Torsional levels of propionyl bromide

Let φ be the O–C–C–C dihedral angle of propionyl bromide (SMILES CCC(=O)Br). In cm⁻¹, on 2π-periodic functions,

H = −(d/dφ)F(d/dφ) + V, F = 0.903 − 0.117 cos φ + 0.183 cos 2φ − 0.033 cos 3φ,
V = 471 − 230 cos φ + 60 cos 2φ − 252 cos 3φ − 55 cos 4φ + 6 cos 5φ.

V was fitted to MP2/def2-TZVP energies along a relaxed scan (rms error 5 cm⁻¹), and F to the inverse reduced moment of inertia; the rounded numbers define H. Let E₀ < E₁ < … be the levels whose states are even in φ. Bound the ground level E₀ and the spacings above it, and find what they prove about the shape of propionyl bromide. All claims are about this model, not about experiment.

Bounds, including derived ones, the tabulated min U and any figure marked "at least", are rounded outwards (lower ones down, upper ones up). Percentages come from the printed numbers.

Between 0° and 180°, V peaks at 58° (609.4) and 180° (952.0). The well at 0° has V = 0.000 and V″ = 2988.00, so its harmonic quantum is √(2·0.936000·2988.00) = 74.790 and its harmonic ground level 37.395. The well at 107° has V = 266.048 and V″ = 2369.83, so its harmonic quantum is √(2·0.758503·2369.83) = 59.959 and its harmonic ground level 296.028.

For any S(φ), Barta's inequality with exp S gives E₀ ≥ min U, where U = V − (FS′)′ − FS′². A cosine series S makes U a polynomial in cos φ, whose minimum is checked by Sturm's theorem.

S = 18.8 cos φ gives U ≈ 327.6 − 207.3 cos φ + 185.7 cos 2φ − 251.3 cos 3φ − 40.1 cos 4φ + 3.1 cos 5φ, with the minima 17.6 at 0° and 19.7 at 105°.

S = 20.62 cos φ + 4.634 cos 2φ gives a U with the minima 36.6260 at 6° and 36.7990 at 91°.

S = 18.749205 cos φ + 6.092648 cos 2φ − 0.4368494 cos 3φ gives a U with the minima 36.680111 at 0°, 36.680112 at 11° and 36.695896 at 76°.

cosines in S | best min U found | distance to the upper bound 36.680476, relative to the zero-point energy 36.7 | time
1 | 17.5 | 52% | 80 ms
2 | 36.626 | 0.15% | 100 ms
3 | 36.68011 | 0.0010% | 200 ms

Excited levels need another argument. Keep cos mφ for m ≤ M. Within the omitted waves H ≥ 0.719m², and only the first 5 of them couple back, so a finite matrix bounds every level from below. That floor passes E₂ only from m ≈ √(295.8/0.719) = 20.3. The upper ends are Ritz values, and the results after this table use M = 42. Rows that would repeat the one above are left out.

M | E₀ | E₂ | time
6 | [−63, 66] | [31, 386] | 7 ms
12 | [18, 39] | [94, 297] | 10 ms
18 | [36.638, 36.699] | [192, 296] | 20 ms
24 | [36.68042, 36.68053] | [295.77122, 295.77145] | 20 ms
30 | [36.680475, 36.680476] | [295.771399, 295.771400] | 30 ms

In this table Barta's bound with 3 cosines is passed at M = 24. The lowest harmonic level, 37.395, is too high by at least 0.71.

With E₁ in [178.4124, 178.4125], the spacing E₁ − E₀ is 141.73 to 141.74. The same truncation works in the other sector, where the bounds are subtracted before rounding. Among sin mφ, the lowest level is 72.209 to 72.210 above E₀. E₀ is about 572.7 below the lowest peak, at 58°.

Which levels belong to the well at 107°? A Ritz vector's residual, over the certified distance to the neighbouring levels, bounds the error in any probability (Davis–Kahan), here by 6×10⁻⁷. The weights from 58° to 180°, with its symmetric images, are:

level | energy | weight
E₀ | [36.680475, 36.680476] | ≤ 0.001
E₁ | [178.4124, 178.4125] | ≤ 0.001
E₂ | [295.771399, 295.771400] | ≥ 0.999

So E₂ is the first of these levels to lie mostly in that range, and it is below the well's rim, 609.4. That conformer of propionyl bromide is 259.09 to 259.10 cm⁻¹ above the ground level. Against the well at 0°, the minima alone would say 266.05, and the harmonic levels 258.63.

Gaps and ratios use the printed bounds unless stated. Intermediate decimals and uncertified values are each rounded from full precision.